Bosons with three-body repulsion on the simple cubic lattice at fixed chemical potential: moment bootstrap

Each site of the infinite simple cubic lattice holds any number of bosons, n = b†b. A site has 6 neighbours.
H = −Σ_⟨ij⟩ (b_i†b_j + h.c.) + 10 Σ n_i(n_i − 1) + (20/3) Σ n_i(n_i − 1)(n_i − 2) − 27 Σ n_i.
Bound e, the lowest energy per site over all particle numbers.

Bounds and proved ranges are rounded outwards (lower ends down, upper ends up). Gaps come from the rounded bounds.

For a first lower bound, dropping (b_i − b_j)†(b_i − b_j) ≥ 0 from every bond leaves 10n(n − 1) + (20/3)n(n − 1)(n − 2) − 33n on each site. For n = 0, 1, 2, … this convex function starts 0, −33, −46, 1, 148, so e ≥ −46.

Trial states give the upper bounds −35.33 from a mean-field product with ⟨n⟩ = 1.75 and |⟨b⟩| = 0.83; −35.41 from a product of clusters of 4 sites.

The bootstrap works with the moments of a large periodic lattice's ground state, which stays a ground state when averaged over the space group, complex conjugation and the global phase. Let 1 be a neighbour of site 0, and average over the choices. Then
e = −27⟨n⟩ + 10⟨b†²b²⟩ + (20/3)⟨b†³b³⟩ − 6⟨b₀†b₁⟩.
Minimizing this under constraints that the ground state obeys gives a lower bound. For any operators O, the matrix ⟨O†O′⟩ is positive (positivity), and ⟨[H, O]⟩ = 0 (stationarity). As no O can lower the energy, the matrix G(O, O′) = ½⟨O†[H, O′] + O′†[H, O]⟩ is positive too (stability). For example,
G(b, b) = 27⟨n⟩ − 20⟨b†²b²⟩ − 20⟨b†³b³⟩ + 6⟨b₀†b₁⟩
G(b†, b†) = −27 + 13⟨n⟩ + 80⟨b†²b²⟩ + 20⟨b†³b³⟩ − 6⟨b₀†b₁⟩
G(n, n) = 6⟨b₀†b₁⟩
G(b², b²) = 34⟨b†²b²⟩ − 80⟨b†³b³⟩ − 40⟨b†⁴b⁴⟩ + 12⟨b₀†²b₀b₁⟩
G(b†b², b†b²) = 7⟨b†²b²⟩ − 113⟨b†³b³⟩ − 120⟨b†⁴b⁴⟩ − 20⟨b†⁵b⁵⟩ + 12⟨b₀†²b₀b₁⟩ + 6⟨b₀†³b₀²b₁⟩
G(b†², b†²) = −68 + 344⟨n⟩ + 926⟨b†²b²⟩ + 400⟨b†³b³⟩ + 40⟨b†⁴b⁴⟩ − 24⟨b₀†b₁⟩ − 12⟨b₀†²b₀b₁⟩
G(b, b†b²) = 7⟨b†²b²⟩ − 60⟨b†³b³⟩ − 20⟨b†⁴b⁴⟩ + 6⟨b₀†²b₀b₁⟩

The first rung is positivity for the operators 1, b₀², b₀³, and b, b† and n on site 0 and its 6 neighbours. Later rungs add stationarity and stability, which grow with the moments in use, and these groups of operators with their adjoints (not counting any that the first rung has):
hops (12 operators): b_i†b_j, n_j on bonds at site 0
far (36 operators): b within two steps
cubics (62 operators): b_i, n_i b_i, n_i b_j, b_i†b_j² on the hops' bonds
pairs (25 operators): b_i², b_i b_j there
quartics (37 operators): b_i†²b_i², b_i†²b_i b_j, n_i n_j there
integers: ⟨O†(n₀ − m)(n₀ − m − 1)O′⟩ is positive, for m = 0…3 and O of degree 2 or less
Each dual certificate is checked in interval arithmetic. Its residual is controlled by a priori bounds ⟨b†ᵏbᵏ⟩ ≤ 2.7, 4.4, 5.4, 4.5, … for k = 1, 2, …, which follow from G(bᵏ, bᵏ) ≥ 0.

Each row keeps the earlier constraints. Where there was a choice, the first column shows the gap that each candidate would leave, and the best was taken. Gaps to −35.41 are relative to the size of the best trial state's hopping energy, which is 4.19.
gap if added | added | moments | largest matrix | e ≥ | gap | seconds (other candidates excluded)
– | first rung | 9 | 8 | −46.23 | 258% | 0.03
– | stationarity and stability | 18 | 8 | −46.23 | 258% | 0.03
hops 119%, far 258%, cubics 64%, pairs 258%, quartics 235%, integers 252% | cubics | 59 | 38 | −38.11 | 64% | 0.08
hops 51%, far 62%, pairs 64%, quartics 53%, integers 47% | integers | 64 | 38 | −37.36 | 47% | 0.1
hops 34%, far 43%, pairs 46%, quartics 36% | hops | 101 | 38 | −36.85 | 34% | 0.4
far 33%, pairs 33%, quartics 29% | quartics | 163 | 57 | −36.62 | 29% | 0.4
far 27%, pairs 28% | far | 194 | 57 | −36.54 | 27% | 0.6
– | pairs | 219 | 57 | −36.52 | 26% | 0.8
The last rung has 8 stationarity equations. Its gap is 46% without integers, 35% without cubics, 33% without hops, 33% without stability, 32% without quartics, 28% without far, 27% without pairs and 27% without stationarity.

Some optimal moments of the first and last rungs follow. They are uncertified, and quantities at an optimum use their unrounded values. Extremizing a moment on the last rung, with the energy held below the best trial state's, proves a range for it. A dash marks a first-rung moment that isn't in e.
moment | first rung | last rung | proved range
⟨n⟩ | 2.15 | 1.79 | 1.51 to 1.99
⟨b†²b²⟩ | 2.47 | 1.61 | 1.04 to 2.06
⟨b₀†b₁⟩ | 2.15 | 0.85 | 0.36 to 1.13
⟨n₀n₁⟩ | – | 3.16 | 2.20 to 3.94
⟨b†³b³⟩ | 0.00 | 0.12 | 0.005 to 0.41
The density is strictly between 1 and 2, which excludes a Mott insulator of integer filling. In all, −36.52 ≤ e ≤ −35.41. Fitted to the last rung's moments, the operator A ≈ b₀ + 0.13n₀b₀ − 0.54 Σ_j b_j + 0.36n₀ Σ_j b_j − 0.23 Σ_j n_j b_j has ⟨A†A⟩ = 0.024 before rounding, against 1.8 for its first term alone, so its square is a nearly tight constraint.

With stationarity, stability, cubics, integers and hops added, at other chemical potentials:
coefficient of Σ n | e ≥ | trial state's e | ⟨n⟩
−17 | −20.87 | −19.67 | 1.11 to 1.71
−22 | −28.41 | −27.06 | 1.29 to 1.89
−32 | −45.97 | −44.57 | 1.61 to 2.05
−37 | −55.60 | −54.57 | 1.77 to 2.06